Quantum Max Cut on a graph with 9 vertices and 15 edges

On 9 qubits, hᵢⱼ = (1 − SWAPᵢⱼ)/2 projects on a singlet. Bound the top eigenvalue λ of Σ hᵢⱼ over the 15 edges 1–2, 1–5, 2–3, 2–6, 3–4, 3–8, 4–5, 4–9, 5–6, 5–8, 6–7, 6–9, 7–8, 7–9, 8–9.

Bounds are rounded outwards (lower ones down, upper ones up). Percentages come from the printed bounds, and the share of λ that the matching achieves is rounded down.

Any state's score bounds λ from below. A maximum cut, {1,4,6,8} | {2,3,5,7,9}, misses 2–3, 7–9, and scores 13/2 as a product state. Singlets on the matching 1–5, 3–8, 4–9, 6–7 leave 1/4 on the other edges, and score 4 + 11/4 = 6.75.

From above, a star of d edges has Σh ≤ (d+1)/2, so the positive parts of 2⟨h⟩ − 1 form a fractional matching. Its dual, yᵢ + yⱼ ≥ 1 with y = 1/2 on every vertex, gives λ ≤ (15 + 4.5)/2 = 9.75.

Squares of Hermitian operators are nonnegative, and expand by h² = h and {hᵢⱼ, hᵢₖ} = (hᵢⱼ + hᵢₖ − hⱼₖ)/2.
  (3 − 2(h₁₂ + h₁₅))² = 9 − 6(h₁₂ + h₁₅) − 2h₂₅, weight 10
  (2 − (h₁₂ + h₂₃ + h₂₆))² = 4 − 2(h₁₂ + h₂₃ + h₂₆) − 0.5(h₁₃ + h₁₆ + h₃₆), weight 92
  (7 − 4h₂₃ − 3(h₃₄ + h₃₈))² = 49 − 28h₂₃ − 22.5(h₃₄ + h₃₈) − 6(h₂₄ + h₂₈) − 4.5h₄₈, weight 2
  (6 − 3h₃₄ − 2h₄₅ − 4h₄₉)² = 36 − 18h₃₄ − 13h₄₅ − 22h₄₉ − 3h₃₅ − 6h₃₉ − 4h₅₉, weight 11
  (4 − 2(h₁₅ + h₅₆) − (h₄₅ + h₅₈))² = 16 − 8(h₁₅ + h₅₆) − 4.5(h₄₅ + h₅₈) − (h₁₄ + h₁₈ + h₄₆ + h₆₈) − 2h₁₆ − 0.5h₄₈, weight 23
  (6 − 2(h₂₆ + h₅₆) − 3(h₆₇ + h₆₉))² = 36 − 12(h₂₆ + h₅₆) − 16.5(h₆₇ + h₆₉) − 2h₂₅ − 3(h₂₇ + h₂₉ + h₅₇ + h₅₉) − 4.5h₇₉, weight 5
  (8 − 3h₃₈ − 2h₅₈ − 4(h₇₈ + h₈₉))² = 64 − 24h₃₈ − 17h₅₈ − 30(h₇₈ + h₈₉) − 3h₃₅ − 6(h₃₇ + h₃₉) − 4(h₅₇ + h₅₉) − 8h₇₉, weight 8
  (3 − 2(h₆₇ + h₆₉ + h₇₉))² = 9 − 6(h₆₇ + h₆₉ + h₇₉), weight 27
The weighted sum is ≥ 0, with constant 10×9 + 92×4 + 2×49 + 11×36 + 23×16 + 5×36 + 8×64 + 27×9 = 2255. Dropping non-edges, each coefficient of −h should reach 244:
  1–2: 10×6 + 92×2 = 244
  1–5: 10×6 + 23×8 = 244
  2–3: 92×2 + 2×28 = 240, short by 4
  2–6: 92×2 + 5×12 = 244
  3–4: 2×22.5 + 11×18 = 243, short by 1
  3–8: 2×22.5 + 8×24 = 237, short by 7
  4–5: 11×13 + 23×4.5 = 246.5
  4–9: 11×22 = 242, short by 2
  5–6: 23×8 + 5×12 = 244
  5–8: 23×4.5 + 8×17 = 239.5, short by 4.5
  6–7: 5×16.5 + 27×6 = 244.5
  6–9: 5×16.5 + 27×6 = 244.5
  7–8: 8×30 = 240, short by 4
  7–9: 5×4.5 + 8×8 + 27×6 = 248.5
  8–9: 8×30 = 240, short by 4
Since h ≤ 1, λ ≤ (2255 + 26.5)/244 < 9.3505.

Diagonalization certifies 8.44538 ≤ λ ≤ 8.44539. Measured from the lower end, the stars are 15% off and these squares 11%. At level k of a hierarchy, a semidefinite program finds the best sum of squares of degree-k polynomials in Paulis or swaps:
  Pauli level 1 (36 moments): λ ≤ 12.1822, 44% off
  swap level 1 (414 moments): λ ≤ 8.6336, 2.2% off
  Pauli level 2 (414 moments, 0.2 s): λ ≤ 8.5206, 0.89% off
  swap level 1 plus products of two edges (1415 moments, 3 s): λ ≤ 8.44539, <0.001% off

Uncertified ⟨h⟩ at swap level 1 (in brackets, the top eigenstate): 0.76 (0.88) on 1–2, 0.62 (0.53) on 1–5, 0.46 (0.25) on 2–3, 0.56 (0.55) on 2–6, 0.63 (0.68) on 3–4, 0.61 (0.64) on 3–8, 0.56 (0.56) on 4–5, 0.73 (0.70) on 4–9, 0.60 (0.64) on 5–6, 0.56 (0.56) on 5–8, 0.63 (0.61) on 6–7, 0.52 (0.58) on 6–9, 0.58 (0.61) on 7–8, 0.24 (0.06) on 7–9, 0.57 (0.60) on 8–9. The relaxation puts 12.187 on the 36 pairs within {1…9}, where a total spin ≥ 1/2 allows (9 − 1)(9 + 3)/8 = 12. That constraint alone gives 8.5798, closing 29% of the gap.

Total spin 9/2 scores 0. For each lower total spin S, the top eigenvalue, and its bound from swap level 1 with ⟨hS²⟩ = S(S+1)⟨h⟩ imposed:
  S = 7/2, irrep [8,1], dimension 9 − 1 = 8: 3.319; bound 3.320
  S = 5/2, irrep [7,2], dimension 36 − 9 = 27: 5.755; bound 5.857
  S = 3/2, irrep [6,3], dimension 84 − 36 = 48: 7.408; bound 7.622
  S = 1/2, irrep [5,4], dimension 126 − 84 = 42: 8.445; bound 8.567
Only S = 1/2 has a bound reaching λ.

By the printed squares alone, the matching achieves 6.75/9.3505 ≥ 72.1% of λ. With an integral matching the star formula would read (15 + 4)/2 = 9.5, and the squares prove that too.